Tsirelson's bound for a Bell operator with 5 + 4 observables

Hermitian operators Aᵢ on one system and Bⱼ on another all square to 1. Let E₀ be the least mean of H over all such operators and all states. Does the bound for numbers ±1 still hold?
  (a) H = A₁(B₁ + B₂) + A₂(2B₁ + 2B₃) + A₃(B₁ − 2B₃) + A₄(2B₂ − 2B₃ − 2B₄) + A₅(B₃ − B₄)
  (b) H = A₁(B₁ + 3B₂) + A₂(2B₁ − B₃) + A₃(2B₁ + 3B₃) + A₄(3B₂ − B₃ − 3B₄) + A₅(B₃ + 2B₄)
  (c) H = A₁(B₁ + B₂) + A₂(B₁ + B₃) + A₃(B₁ + B₃) + A₄(B₂ − B₃ + B₄) + A₅(B₃ + B₄)
  (d) H = A₁(3B₁ + 3B₂) + A₂(3B₁ + 3B₃) + A₃(3B₁ + 3B₃) + A₄(2B₂ − 2B₃ − 3B₄) + A₅(B₃ + B₄)

Bounds are rounded outwards (lower ones down, upper ones up). Percentages come from the rounded numbers as printed.

(a) Write H = Σ AᵢCᵢ. With numbers ±1, the best A's give −Σ|Cᵢ|, and B₁ = 1 loses nothing. The signs of the B's give Σ|Cᵢ| = 9 for ++++, 11 for +++−, 9 for ++−+, 11 for ++−−, 11 for +−++, 9 for +−+−, 7 for +−−+, 5 for +−−−. So classically H ≥ −11.

For operators, with braces for anticommutators,
  C₁² = 2 + {B₁, B₂}
  C₂² = 8 + 4{B₁, B₃}
  C₃² = 5 − 2{B₁, B₃}
  C₄² = 12 − 4{B₂, B₃} − 4{B₂, B₄} + 4{B₃, B₄}
  C₅² = 2 − {B₃, B₄}
Weights are chosen roughly in proportion to 1/√⟨Cᵢ²⟩ at a numerical minimum of ⟨H⟩. The anticommutators cancel or fit into squares: W = 3C₁² + 2C₂² + 3C₃² + C₄² + 6C₅² = 61 + 3{B₁, B₂} + 2{B₁, B₃} − 4{B₂, B₃} − 4{B₂, B₄} − 2{B₃, B₄} = 78 − [(2B₂ + B₃ + 2B₄)² + 2(−B₁ + B₂ + B₃)² + (B₁ − B₂)²] ≤ 78. As ⟨AᵢCᵢ⟩² ≤ ⟨Cᵢ²⟩, Cauchy–Schwarz gives ⟨H⟩² ≤ (1/3 + 1/2 + 1/3 + 1 + 1/6)·78 = 182, and E₀ ≥ −√182 ≥ −13.4908.

In a singlet, spin components along unit vectors a and b have the mean product −a·b, so an Aᵢ along Cᵢ gives minus its length. With Pauli matrices Z and X, take B₁ = Z, B₂ = (3/5)Z + (4/5)X, B₃ = −X, B₄ = −(4/5)Z − (3/5)X. Then
  C₁ = (8/5)Z + (4/5)X, of length 4√5/5
  C₂ = 2Z − 2X, of length 2√2
  C₃ = Z + 2X, of length √5
  C₄ = (14/5)Z + (24/5)X, of length 2√193/5
  C₅ = (4/5)Z − (2/5)X, of length 2√5/5
and ⟨H⟩ ≤ −13.3047, which breaks the classical bound.

Hence −13.4908 ≤ E₀ ≤ −13.3047, a gap of 8.1% of the trial state's violation of the classical bound (13.3047 − 11 = 2.3047).

(b) The signs of the B's give Σ|Cᵢ| = 14 for ++++, 16 for +++−, 10 for ++−+, 18 for ++−−, 18 for +−++, 10 for +−+−, 12 for +−−+, 10 for +−−−. So classically H ≥ −18.

For operators,
  C₁² = 10 + 3{B₁, B₂}
  C₂² = 5 − 2{B₁, B₃}
  C₃² = 13 + 6{B₁, B₃}
  C₄² = 19 − 3{B₂, B₃} − 9{B₂, B₄} + 3{B₃, B₄}
  C₅² = 5 + 2{B₃, B₄}
Then W = 2C₁² + 3C₂² + 2C₃² + C₄² + 2C₅² = 90 + 6{B₁, B₂} + 6{B₁, B₃} − 3{B₂, B₃} − 9{B₂, B₄} + 7{B₃, B₄} = 134 − [(1/5)(5B₁ − 6B₂ − 6B₃)² + (1/15)(9B₂ − 7B₃ + 15B₄)² + (2/5)B₂² + (8/15)B₃²] ≤ 134. So ⟨H⟩² ≤ (1/2 + 1/3 + 1/2 + 1 + 1/2)·134 = 1139/3, and E₀ ≥ −19.4851.

Take B₁ = Z, B₂ = (3/5)Z + (4/5)X, B₃ = −X, B₄ = −(5/13)Z − (12/13)X. Then
  C₁ = (14/5)Z + (12/5)X, of length 2√85/5
  C₂ = 2Z + X, of length √5
  C₃ = 2Z − 3X, of length √13
  C₄ = (192/65)Z + (401/65)X, of length √197665/65
  C₅ = −(10/13)Z − (37/13)X, of length √1469/13
and ⟨H⟩ ≤ −19.3176, which breaks the classical bound.

Hence −19.4851 ≤ E₀ ≤ −19.3176, a gap of 13% of the trial state's violation of the classical bound (19.3176 − 18 = 1.3176).

(c) The signs of the B's give Σ|Cᵢ| = 9 for ++++, 7 for +++−, 5 for ++−+, 5 for ++−−, 7 for +−++, 7 for +−+−, 1 for +−−+, 3 for +−−−. So classically H ≥ −9.

For operators,
  C₁² = 2 + {B₁, B₂}
  C₂² = 2 + {B₁, B₃}
  C₃² = 2 + {B₁, B₃}
  C₄² = 3 − {B₂, B₃} + {B₂, B₄} − {B₃, B₄}
  C₅² = 2 + {B₃, B₄}
Then W = 6C₁² + 5C₂² + 5C₃² + 5C₄² + 6C₅² = 59 + 6{B₁, B₂} + 10{B₁, B₃} − 5{B₂, B₃} + 5{B₂, B₄} + {B₃, B₄} = 94 − [(1/6)(−5B₂ − B₃ + 6B₄)² + (2/7)(7B₁ − 3B₂ − 5B₃)² + (1/462)(11B₂ − 5B₃)² + (7/11)B₃²] ≤ 94. So ⟨H⟩² ≤ (1/6 + 1/5 + 1/5 + 1/5 + 1/6)·94 = 1316/15, and E₀ ≥ −9.3667.

Take B₁ = Z, B₂ = (3/5)Z + (4/5)X, B₃ = (4/5)Z − (3/5)X, B₄ = (4/5)Z + (3/5)X. Then
  C₁ = (8/5)Z + (4/5)X, of length 4√5/5
  C₂ = (9/5)Z − (3/5)X, of length 3√10/5
  C₃ = (9/5)Z − (3/5)X, of length 3√10/5
  C₄ = (3/5)Z + 2X, of length √109/5
  C₅ = (8/5)Z, of length 8/5
and ⟨H⟩ ≤ −9.2716, which breaks the classical bound.

Hence −9.3667 ≤ E₀ ≤ −9.2716, a gap of 35% of the trial state's violation of the classical bound (9.2716 − 9 = 0.2716).

(d) The signs of the B's give Σ|Cᵢ| = 23 for ++++, 21 for +++−, 7 for ++−+, 15 for ++−−, 21 for +−++, 13 for +−+−, 3 for +−−+, 5 for +−−−. So classically H ≥ −23.

For operators,
  C₁² = 18 + 9{B₁, B₂}
  C₂² = 18 + 9{B₁, B₃}
  C₃² = 18 + 9{B₁, B₃}
  C₄² = 17 − 4{B₂, B₃} − 6{B₂, B₄} + 6{B₃, B₄}
  C₅² = 2 + {B₃, B₄}
Then W = C₁² + C₂² + C₃² + C₄² + 3C₅² = 77 + 9{B₁, B₂} + 18{B₁, B₃} − 4{B₂, B₃} − 6{B₂, B₄} + 9{B₃, B₄} = 140 − [(3/4)(2B₂ − 3B₃ + 4B₄)² + (1/20)(−18B₁ + 10B₂ + 17B₃)² + (1/280)(28B₁ − 27B₃)² + (11/56)B₃²] ≤ 140. So ⟨H⟩² ≤ (1 + 1 + 1 + 1 + 1/3)·140 = 1820/3, and E₀ ≥ −24.6307.

Take B₁ = Z, B₂ = (3/5)Z + (4/5)X, B₃ = (4/5)Z − (3/5)X, B₄ = (3/5)Z − (4/5)X. Then
  C₁ = (24/5)Z + (12/5)X, of length 12√5/5
  C₂ = (27/5)Z − (9/5)X, of length 9√10/5
  C₃ = (27/5)Z − (9/5)X, of length 9√10/5
  C₄ = −(11/5)Z + (26/5)X, of length √797/5
  C₅ = (7/5)Z − (7/5)X, of length 7√2/5
and ⟨H⟩ ≤ −24.3768, which breaks the classical bound.

Hence −24.6307 ≤ E₀ ≤ −24.3768, a gap of 18% of the trial state's violation of the classical bound (24.3768 − 23 = 1.3768).